The 5gγ level of FeH²⁶⁺ at R = 2 bohr

An electron in ℝ³ has H = −½Δ − 26/r_A − 1/r_B in atomic units, with A and B fixed 2 apart. In ξ = (r_A+r_B)/2 and η = (r_B−r_A)/2, 5gγ has axial angular momentum m = 4, no node in ξ and no node in η. We enclose the 5gγ eigenvalue E.

Bounds are rounded outwards (lower ones down, upper ones up). Gaps and percentages come from the printed numbers, unless stated otherwise.

At R = 0 the level is the 5g state of charge 27, at −729/50. At large R, 5gγ becomes A's n = 5 parabolic state with n₁ = 0, n₂ = 0, at −338/25. The multipole series −338/25 − 1/R + 75/(169R³) estimates −13.9645, without proof.

With E = −(1/2)p², 2r_Ar_B(H−E) splits into
X = −∂(ξ²−1)∂ + 16/(ξ²−1) + p²(ξ²−1) − 54ξ on ξ > 1 and Y = −∂(1−η²)∂ + 16/(1−η²) + p²(1−η²) − 50η on |η| < 1.
Let α be X's lowest eigenvalue, and β Y's lowest. Both grow with p, and they cancel at the p of 5gγ. So any p and λ with α ≥ λ ≥ −β prove E ≥ −(1/2)p², and the reverse inequalities prove the reverse.

For a lower bound take p = 5.3 and λ = −21.7, and put ν = 54/2p = 270/53 and x = 10.6(ξ−1). Expand in Laguerre functions, f = x² e^(−x/2) Σ cₖLₖ⁽⁴⁾(x), whose squared norms go as the binomials C(k+4,4). X is the diagonal 21.2(k+5/2) − ν(ν−1) − 54, plus D†D with D = x d/dx + x/2 − 217/53, minus 84.8/(x+21.2). D†D is a sum of squares that link neighbouring k. The last term is −4 plus more squares, since f²x/(x+21.2) is the minimum of (f−d)² + xd²/21.2 over a second series d with coefficients dₖ. Dropping the squares that reach k ≥ 2 can only lower X + 21.7. It leaves a diagonal tail ≥ 38.2 and this form, exact in the proof and rounded here:
−4.158c₀² + 85.21c₁² + (2.094c₀ + 5c₁)² + 4(c₀ − d₀)² + 20(c₁ − d₁)² + 0.9434(d₀ − d₁)².
Gaussian elimination, here and below on the exact form, gives the pivots 4.94 (d₀), 0.992 (c₀), 20.2 (d₁), 12.6 (c₁). Each negative one counts an eigenvalue under λ, and with no negative pivot, α ≥ −21.7.

On series Σ (2l+1)uₗPₗ⁽⁴⁾(η) of associated Legendre functions, Y − 21.7 has the form Σ C(l+4,8)[(2l+1)(l²+l−71.7)uₗ² + 50(l+5)(uₗ−uₗ₊₁)² + 28.09(l+5)(l+6)(uₗ−uₗ₊₂)²/(2l+3)]. Dropping the squares that reach l ≥ 12 leaves a tail ≥ 84.3 and this symmetric 8×8 band matrix:
l | diagonal | to l+1 | to l+2 | pivot
4 | 214.5 | −450 | −229.8 | 215
5 | 2961 | −4500 | −2139 | 2017
6 | 23229 | −24750 | −11124 | 10676
7 | 129563 | −99000 | −42532 | 42804
8 | 567589 | −321750 | −133191 | 159397
9 | 2.074×10⁶ | −900900 | −361518 | 754651
10 | 5.702×10⁶ | −2252250 | – | 3.43×10⁶
11 | 1.154×10⁷ | – | – | 8.97×10⁶
With no negative pivot, β ≥ 21.7 and E ≥ −(1/2)(5.3)² ≥ −14.05.

For an upper bound keep every square, but set the coefficients with k ≥ 2 or l ≥ 12 to zero, which can only raise α and β. At p = 5.27, λ = −21.8 and ν = 2700/527, X + 21.8 gives
−4.625c₀² + 82.27c₁² + (2.123c₀ + 5c₁)² + 5(1.123c₁)² + 4(c₀ − d₀)² + 20(c₁ − d₁)² + 0.9488(d₀ − d₁)² + 5.693d₁²,
which is about −4.6 at (d₀, c₀, d₁, c₁) = (7, 9, 0, −1), so α < −21.8. Y − 21.8 gives Σ C(l+4,8)[(2l+1)(l²+l−71.8)uₗ² + 50(l+5)(uₗ−uₗ₊₁)² + 27.7729(l+5)(l+6)(uₗ−uₗ₊₂)²/(2l+3)], which is about −4.6×10⁶ at (u₄, u₅, u₆, u₇, u₈, u₉, u₁₀, u₁₁) = (1000, 407, 144, 45, 13, 3, 1, 0). So β < 21.8 and E < −13.88.

Keeping N Laguerre and L Legendre terms, and tuning p, gives these bounds on E. The spreads are the distances between the two bounds on α, and on β, at the true p.
N | L | α spread | β spread | lower | upper | gap/(−E) | time
0 | 0 | – | – | −43.7 | none | – | 6 ms
2 | 2 | 0.05 | 54 | −36.4 | −11.6 | 177% | 8 ms
2 | 4 | 0.05 | 22 | −22.7 | −13.6 | 65% | 7 ms
2 | 6 | 0.05 | 2 | −14.45 | −13.95 | 3.6% | 8 ms
2 | 8 | 0.05 | 0.02 | −13.988 | −13.970 | 0.13% | 7 ms
3 | 10 | 2×10⁻⁶ | 0.0001 | −13.972660 | −13.972623 | 0.00026% | 8 ms
3 | 12 | 2×10⁻⁶ | 5×10⁻⁷ | −13.97262604 | −13.97262532 | 5.2×10⁻⁶% | 8 ms
The first row, with no squares, solves 10p + 27/p − 729/p² = 88. With long cuts but one whole group of squares omitted, the bound is −21.4 without p²(1−η²) (53% too low), −20.5 without 50(1−η) (47% too low), −14.76 without D†D (5.6% too low) and −14.18 without the differences of the dₖ (1.5% too low). The estimate −13.9645 was 0.058% too high.

Uncertified, the eigenfunctions of X and Y for 5gγ have ⟨ξ⟩ = 1.558, ⟨ξ²⟩ = 2.486, ⟨η⟩ = 0.614 and ⟨η²⟩ = 0.405. So ⟨1/r_A⟩ = (1.558 + 0.614)/(2.486 − 0.405) = 1.04, ⟨1/r_B⟩ = (1.558 − 0.614)/(2.486 − 0.405) = 0.454. Their unrounded values give ⟨−½Δ⟩ = 13.6 and, by the virial theorem, dE/dR = 0.19.

Changing the number of η nodes from 0, cuts that reach a gap of 0.01% before rounding give:
level | ξ, η nodes | p | N | L | E
5gγ | 0, 0 | 5.3 | 3 | 9 | [−13.974, −13.972]
6hγ | 0, 1 | 4.4 | 3 | 10 | [−9.8535, −9.8526]
7iγ | 0, 2 | 3.8 | 4 | 10 | [−7.3473, −7.3468]
8kγ | 0, 3 | 3.4 | 5 | 11 | [−5.6801, −5.6799]
9lγ | 0, 4 | 3.0 | 6 | 11 | [−4.5061, −4.5058]